Model of an ion on sidebands of two modes with a cross-Kerr term: bounds on ⟨σz⟩

A doublet (σz = ±1, σ₊ = σ₋† = |↑⟩⟨↓|) couples to untruncated oscillators a and b. In units of a's quantum,
H = a†a + 2b†b + 2.5σz + 0.05a†a b†b + 0.6(a²σ₊ + a†²σ₋) + (b†σ₊ + bσ₋).
Enclose ⟨σz⟩ in the lowest of the states that H connects to |0,0,↓⟩ (no quanta in a, none in b).

Bounds are rounded outwards (lower ones down, upper ones up), and pivots are rounded down. Widths come from the printed numbers.

a²σ₊ annihilates |0,0,↓⟩, and b†σ₊ and a†²σ₋ alternately generate |0,0,↓⟩, |0,1,↑⟩, |2,1,↓⟩, |2,2,↑⟩, |4,2,↓⟩, …. In this chain d(n) = ⟨n|H|n⟩ and β(n) = ⟨n−1|H|n⟩², counting sites from 0.
|2j,j,↓⟩: d(2j) = 2j + 2j − 2.5 + 0.05j(2j) = 0.1j² + 4j − 2.5, β(2j) = 0.36(2j)(2j−1).
|2j,j+1,↑⟩: d(2j+1) = 2j + 2(j+1) + 2.5 + 0.05(2j)(j+1) = 0.1j² + 4.1j + 4.5, β(2j+1) = j+1.
Thus d = −2.5, 4.5, 1.6, 8.7, 5.9, 13.1, 10.4, 17.7, … and β = 0, 1, 0.72, 2, 4.32, 3, 10.8, 4, ….

The lowest state is a trial state for H + εσz, whose lowest level therefore obeys E(ε) ≤ E(0) + ε⟨σz⟩. So E(0) is needed from above, and E(±ε) from below. The state ψ = (200, −29, 6, −1) has Σψ² = 40878 and Σdψ² = −100000 + 3784.5 + 57.6 + 8.7 = −96149.2, and the links subtract 2(5800√1 + 174√0.72 + 6√2) ≥ 11912.2, so ⟨H⟩ ≤ (−96149.2 − 11912.2)/40878 ≤ −2.6435. Its own value of σz, (−40000 + 841 − 36 + 1)/40878 ≈ −0.959, is no bound.

For ε = 0.05, d(2j) = 0.1j² + 4j − 2.55 and d(2j+1) = 0.1j² + 4.1j + 4.55. For any weight q > 0, a link can lower the energy by at most qψ(n)² + (β/q)ψ(n−1)², by a completed square. So H ≥ diag R, with R(n) = d(n) − q(n) − β(n+1)/q(n+1) and q(0) = 0. The weights q(2j) = 1.6(2j) and q(2j+1) = 4(j+1) give
R(2j) = 0.1j² + 4j − 2.55 − 1.6(2j) − 0.25 = 0.1j² + 0.8j − 2.8,
R(2j+1) = 0.1j² + 4.1j + 4.55 − 4(j+1) − 0.225(2j+1) = 0.1j² − 0.35j + 0.325.
Beyond site 3, R(n) ≥ R(4) = −0.8 ≥ x = −2.6917, so there the pivots of H − x, eliminated inwards by p(n) = d(n) − x − β(n+1)/p(n+1), are at least q(n). From q(4) = 6.4, rounding down:
p(3): 11.4417 − 4.32/6.4 → 10.7667
p(2): 4.2417 − 2/10.7667 → 4.0559
p(1): 7.2417 − 0.72/4.0559 → 7.0641
p(0): 0.1417 − 1/7.0641 → 0.0001
All are positive, so E(0.05) ≥ −2.6917.

For ε = −0.05, d(2j) = 0.1j² + 4j − 2.45 and d(2j+1) = 0.1j² + 4.1j + 4.45. The same q gives R(2j) = 0.1j² + 0.8j − 2.7 and R(2j+1) = 0.1j² − 0.35j + 0.225. Beyond site 3, R(n) ≥ R(4) = −0.7 ≥ x = −2.5957, and from q(4) = 6.4:
p(3): 11.2457 − 4.32/6.4 → 10.5707
p(2): 4.2457 − 2/10.5707 → 4.0564
p(1): 7.0457 − 0.72/4.0564 → 6.8682
p(0): 0.1457 − 1/6.8682 → 0.0001
So E(−0.05) ≥ −2.5957.

Hence ⟨σz⟩ ≥ (−2.6917 + 2.6435)/0.05 = −0.964 and ⟨σz⟩ ≤ (−2.6435 + 2.5957)/0.05 = −0.956. With more digits in the energies:
last site kept | ε | lower | upper | width/range of σz
1 | ±0.1 | −1.005 | −0.913 | 0.046
1 | ±0.01 | −1.41 | −0.51 | 0.45
1 | ±0.001 | −5.43 | 3.51 | 4.5
3 | ±0.1 | −0.9609 | −0.9583 | 0.0013
3 | ±0.01 | −0.9608 | −0.9585 | 0.0012
3 | ±0.001 | −0.970 | −0.949 | 0.011
6 | ±0.1 | −0.9608 | −0.9584 | 0.0012
6 | ±0.01 | −0.95974 | −0.95951 | 1.2e-4
6 | ±0.001 | −0.959636 | −0.959613 | 1.2e-5

The curvature −E″(0) ≈ 0.022 adds about 0.022|ε| to the width at small ε, while errors in the energies are divided by |ε|. From the row with last site 6 and ε = ±0.001, −0.959636 ≤ ⟨σz⟩ ≤ −0.959613.